Ground state of 7 logarithmic charges on the real line beside 1 fixed charge

7 classical unit charges move on the real line, with the pair energy −ln|x − x′|. Each also has the energy U(x) = x²/2 − 2x − 3 ln|x|, from a displaced harmonic trap and a charge 3 fixed at 0. Find the lowest energy E₀, and how many charges lie on each side of 0.

Bounds, including the cost of any other n, are rounded outwards (lower ones down, upper ones up). Gaps come from the printed bounds.

With the order fixed, and the number n of charges left of 0, every term is convex, so the energy lies above its tangent plane and a stationary point is that sector's minimum. Following Stieltjes, let y = Π(x − x_i). The force on x_i from the other mobile charges is y″/(2y′), and must equal U′ = x − 2 − 3/x. So xy″ + (−2x² + 4x + 6)y′ vanishes at all 7 zeros of y, and is a multiple of y. The leading power fixes the factor as −14x + λ, with λ still free.

Moving −14xy to the left leaves a tridiagonal eigenvalue problem for λ:
1 ↦ 14x
x ↦ 12x² + 4x + 6
x² ↦ 10x³ + 8x² + 14x
x³ ↦ 8x⁴ + 12x³ + 24x²
x⁴ ↦ 6x⁵ + 16x⁴ + 36x³
x⁵ ↦ 4x⁶ + 20x⁵ + 50x⁴
x⁶ ↦ 2x⁷ + 24x⁶ + 66x⁵
x⁷ ↦ 28x⁷ + 84x⁶
The leading minors of λ minus this matrix, by the three-term recursion, are
λ
λ² − 4λ − 84
λ³ − 12λ² − 220λ + 672
λ⁴ − 24λ³ − 316λ² + 4272λ + 12096
λ⁵ − 40λ⁴ − 220λ³ + 12784λ² + 7104λ − 387072
λ⁶ − 60λ⁵ + 280λ⁴ + 24384λ³ − 153776λ² − 1810752λ + 4112640
λ⁷ − 84λ⁶ + 1456λ⁵ + 28224λ⁴ − 680912λ³ − 1495104λ² + 45695232λ + 3483648
λ⁸ − 112λ⁷ + 3640λ⁶ − 2464λ⁵ − 1518224λ⁴ + 13473920λ³ + 113392512λ² − 971776512λ − 788465664

The last has 8 real roots. Each gives a y with a different n, as isolating its zeros in interval arithmetic shows, so every sector is covered. Σx and E use the unrounded zeros.
λ | Σx | zeros | n | E, at least
−17.012 | 22.506 | 1.114, 1.796, 2.466, 3.145, 3.853, 4.619, 5.513 | 0 | −33.6852
−9.006 | 18.503 | −1.445, 1.422, 2.176, 2.905, 3.648, 4.44, 5.358 | 1 | −34.389880
−0.752 | 14.376 | −1.836, −1.003, 1.784, 2.608, 3.405, 4.235, 5.183 | 2 | −31.9866
7.963 | 10.019 | −2.137, −1.362, −0.738, 2.195, 3.097, 3.987, 4.977 | 3 | −26.5403
17.249 | 5.375 | −2.396, −1.653, −1.061, −0.565, 2.659, 3.666, 4.724 | 4 | −17.9749
27.147 | 0.427 | −2.631, −1.909, −1.334, −0.852, −0.447, 3.204, 4.395 | 5 | −6.1395
37.654 | −4.827 | −2.848, −2.143, −1.58, −1.104, −0.7, −0.364, 3.912 | 6 | 9.1787
48.756 | −10.378 | −3.053, −2.36, −1.807, −1.336, −0.932, −0.588, −0.303 | 7 | 28.2894
Each sector attains its E, so −34.389880 ≤ E₀ ≤ −34.389879, with n = 1. Any other n costs at least 0.70 more. For n = 1, y ≈ x⁷ − 18.50x⁶ + 131.7x⁵ − 433.0x⁴ + 530.6x³ + 444.4x² − 1691x + 1127.

Cluster bounds, for comparison. Averaging over all subsets of m charges, E is 42/(m(m − 1)) times the mean energy of a subset in the weaker field tU, with t = (m − 1)/6. The same equation gives a subset's minimum. The last column is the gap per pair, relative to the unit coupling.
m | t | best positions | minimum | factor | lower bound | gap
2 | 1/6 | 1.717, 4.672 | −2.18961 | 21 | −45.982 | 55%
3 | 1/3 | 1.452, 3.141, 5.027 | −5.7707143 | 7 | −40.396 | 29%
4 | 1/2 | 1.312, 2.522, 3.787, 5.221 | −10.74136 | 7/2 | −37.595 | 15%
5 | 2/3 | −1.434, 1.713, 2.797, 3.891, 5.121 | −17.26327 | 21/10 | −36.253 | 8.9%
6 | 5/6 | −1.44, 1.541, 2.427, 3.298, 4.212, 5.257 | −25.16099 | 7/5 | −35.226 | 4.0%